Electron capture from hydrogen (n = 2) into Si¹³⁺ (n = 18)

An electron in ℝ³ has H = −½Δ − 14/r_A − 1/r_B in atomic units, with A and B fixed R apart. In ξ = (r_A+r_B)/R and η = (r_B−r_A)/R, the level 18vσ of SiH¹⁴⁺ has axial angular momentum m = 0, one node in ξ and 16 nodes in η, and 19wσ has one more in η (the names are those of the united atom). How close do their energies E come for 60 ≤ R ≤ 80?

Bounds are rounded outwards (lower ones down, upper ones up). Percentages and the tables' bounds on the gap come from the printed numbers.

A's n = 18 parabolic state with n₁ = 1, n₂ = 16 has E ≈ −49/162 − 1/R − 405/(14R²) − 848.8/R³, and B's n = 2 state with n₂ = 0 has E ≈ −1/8 − 14/R + 42/R² − 84/R³. To order 1/R these uncertified curves meet at 13/(115/648) = 73.3, and with all their terms at 66.2. Their combinations have 16 + 0 = 16 or 17 nodes in η.

With E = −2p²/R², 2r_Ar_B(H−E) is the sum of X = −∂(ξ²−1)∂ + p²(ξ²−1) − 15Rξ on ξ > 1 and Y = −∂(1−η²)∂ + p²(1−η²) − 13Rη on |η| < 1. Both levels use X's second eigenvalue α, with Y's 17th or 18th β. Those never coincide, so 18vσ and 19wσ can't cross. As α + β grows with p and vanishes at a level, the level is above a trial energy exactly when α + β > 0 there. On Laguerre and Legendre series, X and Y are diagonal plus a sum of squares. Dropping the squares beyond a cut gives exact floors under α and β, and zeroing the coefficients beyond it gives ceilings.
At R = 65.46 and p = 26.593, 18vσ has α ≤ −882.671 and β ≤ 882.652, so α + β ≤ −0.019, and 19wσ has α ≥ −882.672 and β ≥ 882.686, so α + β ≥ 0.014. In Y, 707.2(1−η²) − 851.0η crests at η = −0.60 with the value 963.2, 80.5 above 18vσ's β ≈ 882.7, so the electron has to tunnel from B to A.

At 65.46, cuts at N Laguerre and L Legendre terms give:
N | L | 18vσ | 19wσ | apart by at least | time
4 | 39 | [−0.410, −0.329] | [−0.389, −0.318] | overlap | 40 ms
5 | 42 | [−0.3358, −0.3300] | [−0.3311, −0.3272] | overlap | 30 ms
5 | 46 | [−0.3311, −0.3300] | [−0.3306, −0.3299] | overlap | 30 ms
6 | 50 | [−0.330106, −0.330093] | [−0.330071, −0.330059] | 0.000022 | 50 ms
7 | 50 | [−0.3300945, −0.3300935] | [−0.3300608, −0.3300598] | 0.0000327 | 50 ms
8 | 54 | [−0.3300937, −0.3300936] | [−0.3300601, −0.3300600] | 0.0000335 | 40 ms

From 60 to 80 the two trade places. The last column has each one's probability (uncertified) of being on B's side of the crest in Y's potential.
R | 18vσ | 19wσ | gap ≤ | on B
60 | [−0.349, −0.348] | [−0.336, −0.335] | 0.014 | >0.99, <0.01
65.43 | [−0.330172, −0.330171] | [−0.330097, −0.330096] | 7.6×10⁻⁵ | 0.94, 0.06
65.45 | [−0.330116, −0.330115] | [−0.330077, −0.330076] | 4.0×10⁻⁵ | 0.76, 0.24
65.46 | [−0.33009370, −0.33009369] | [−0.33006006, −0.33006005] | 3.37×10⁻⁵ | 0.48, 0.52
65.47 | [−0.330079, −0.330078] | [−0.330038, −0.330037] | 4.2×10⁻⁵ | 0.21, 0.79
65.5 | [−0.330050, −0.330049] | [−0.329953, −0.329952] | 9.8×10⁻⁵ | 0.03, 0.97
80 | [−0.323, −0.322] | [−0.294, −0.293] | 0.030 | <0.01, >0.99

A table says nothing between its rows, but the product RE falls as R grows, by the virial theorem. So on a stretch [x, y] the gap is at least (y × 19wσ's floor at y − x × 18vσ's ceiling at x)/y. For instance,
on [73.9, 80], (73.9×0.324 − 80×0.294)/80 ≥ 0.00529;
on [70.4, 73.9], (70.4×0.326 − 73.9×0.308)/73.9 ≥ 0.00256;
on [68.4, 70.4], (68.4×0.327 − 70.4×0.317)/70.4 ≥ 0.000710;
on [65.4603, 65.4637], (65.4603×0.330093 − 65.4637×0.330053)/65.4637 ≥ 2.28×10⁻⁵;
on [65.4569, 65.4603], (65.4569×0.330099 − 65.4603×0.33006)/65.4603 ≥ 2.18×10⁻⁵;
on [65.4531, 65.4569], (65.4531×0.330108 − 65.4569×0.330066)/65.4569 ≥ 2.28×10⁻⁵;
on [62.1, 63.65], (62.1×0.3407 − 63.65×0.3316)/63.65 ≥ 0.000803;
on [60, 62.1], (60×0.348 − 62.1×0.333)/62.1 ≥ 0.00323.
31 stretches prove a gap of at least 2.00×10⁻⁵, 49 stretches (2.7 s) prove 3.10×10⁻⁵, and 80 stretches (4.3 s) prove 3.30×10⁻⁵. So the least gap is in [3.30×10⁻⁵, 3.37×10⁻⁵], which fixes it to 2.1%; its top end is 0.027% of hydrogen's n = 2 binding energy.

The slopes of the two series differ by 13/R² − 142/R³ − 2295/R⁴ = 0.00240 at R = 65.5. With that, Landau–Zener theory (no bound) gives even odds of capture in one passage at the radial speed π(3.37×10⁻⁵)²/(2 ln 2 × 0.00240) = 1.1×10⁻⁶.